The best order of 7 unequal ions on a ring

7 classical particles move on a circle of radius 1: 4 of kind A (charge q = 4) and 3 of kind B (charge q = 9). A pair at chord distance r adds qq′/r. Find the order in the ground state, and enclose its energy E₀.

Bounds, including the cost of other orders, are rounded outwards (lower ones down, upper ones up), and the closest rival's energy down and its slack up. Percentages come from the printed bounds.

Clusters first. Each pair is best off diametrically opposite, which gives AA 6 × 8, AB 12 × 18, BB 3 × 40.5. So E₀ ≥ 385.5. The sum of a triple's three such pair energies has the minimum (certified as below) AAA 27.713 (×4), AAB 50.162 (×18), ABB 87.046 (×12), BBB 140.296 (×1). Each pair lies in 5 triples, and dividing the total by 5 gives E₀ ≥ 439.72. The 35 clusters of 4, divided by 10, give 482.53. The 21 clusters of 5, divided by 10, give 518.55.

In a fixed cyclic order a pair's angle θ stays between 0 and 2π, and with r = 2 sin(θ/2) its energy has a second derivative of at least (1/8)qq′. Under shifts δ with Σqδ = 0, the pairs' Taylor terms ½ × (1/8)qq′(δ − δ′)² add up to (43/16)Σqδ², as Σq = 43. So trial angles with net torques G (per radian) bound their whole order by E ≥ E_trial − Σ (4/43)G²/q. Take AABABAB at 0, 39.6, 92.4, 146, 199.8, 253.5, 307.2 degrees. For each later particle, a row gives the distance, the pair energy and the torque on that particle, each calculated from the angles.
A₁ | 0.677, 23.61708, 32.799 | 1.444, 24.93903, 11.958 | 1.913, 8.36553, 1.279 | 1.97, 18.27208, −1.594 | 1.603, 9.98435, −3.728 | 0.889, 40.48263, −40.776
A₂ | 0.889, 40.48263, 40.776 | 1.601, 9.99087, 3.737 | 1.97, 18.27208, 1.594 | 1.913, 8.36331, −1.274 | 1.444, 24.93903, −11.958
B₃ | 0.902, 39.92215, 39.516 | 1.612, 50.25261, 18.457 | 1.973, 18.24763, 1.519 | 1.908, 42.44214, −6.65
A₄ | 0.905, 39.78475, 39.21 | 1.613, 9.92009, 3.637 | 1.973, 18.24499, 1.51
B₅ | 0.903, 39.85331, 39.363 | 1.612, 50.25261, 18.457
A₆ | 0.903, 39.85331, 39.363
particle | G | slack
A₁ | 0.062 | 8.9×10⁻⁵
A₂ | −0.076 | 0.00013
B₃ | −0.108 | 0.00012
A₄ | 0.175 | 0.00071
B₅ | −0.153 | 0.00024
A₆ | 0.154 | 0.00055
B₇ | −0.054 | 3.0×10⁻⁵
The rows' pair energies sum to 125.6607 + 102.04792 + 150.86453 + 67.94983 + 90.10592 + 39.85331. The minimum for AABABAB is therefore in [576.4803, 576.4823].

trial for AABABAB | lower | upper | gap/E₀
equal spacing | 559 | 580 | 3.6%
equilibrium rounded to 5° | 571.6 | 577.1 | 0.95%
equilibrium rounded to 1° | 576.23 | 576.51 | 0.049%
equilibrium rounded to 0.1° | 576.4803 | 576.4823 | 0.00035%
Measured from the final upper bound, the cluster bounds leave 33%, 24%, 16% and 10%.

The closest rival, AABAABB, taken at 0, 40, 92, 145, 185, 238, 307, has the torques 0.797, −1.935, 2.167, 0.297, −1.105, −0.463, 0.242, so it can't go below its energy less its slack, 577.128 − 0.184 = 576.944. Certifying all 4 orders (up to rotation and reflection) at their equilibria, in interval arithmetic, took 0.01 s.
rank | order | spacings, each to the nearest degree | E, at least
1 | AABABAB | 40, 53, 54, 54, 54, 54, 53 | 576.4820
2 | AABAABB | 40, 53, 53, 40, 53, 69, 53 | 577.111
3 | AAABABB | 39, 39, 52, 54, 54, 69, 53 | 577.313
4 | AAAABBB | 39, 38, 39, 53, 70, 70, 53 | 578.27
The first equilibrium's energy is at most 576.4821. So 576.4820 ≤ E₀ ≤ 576.4821, and the ground state is AABABAB. Any inequivalent order costs at least 0.62 more, about 0.11% of E₀.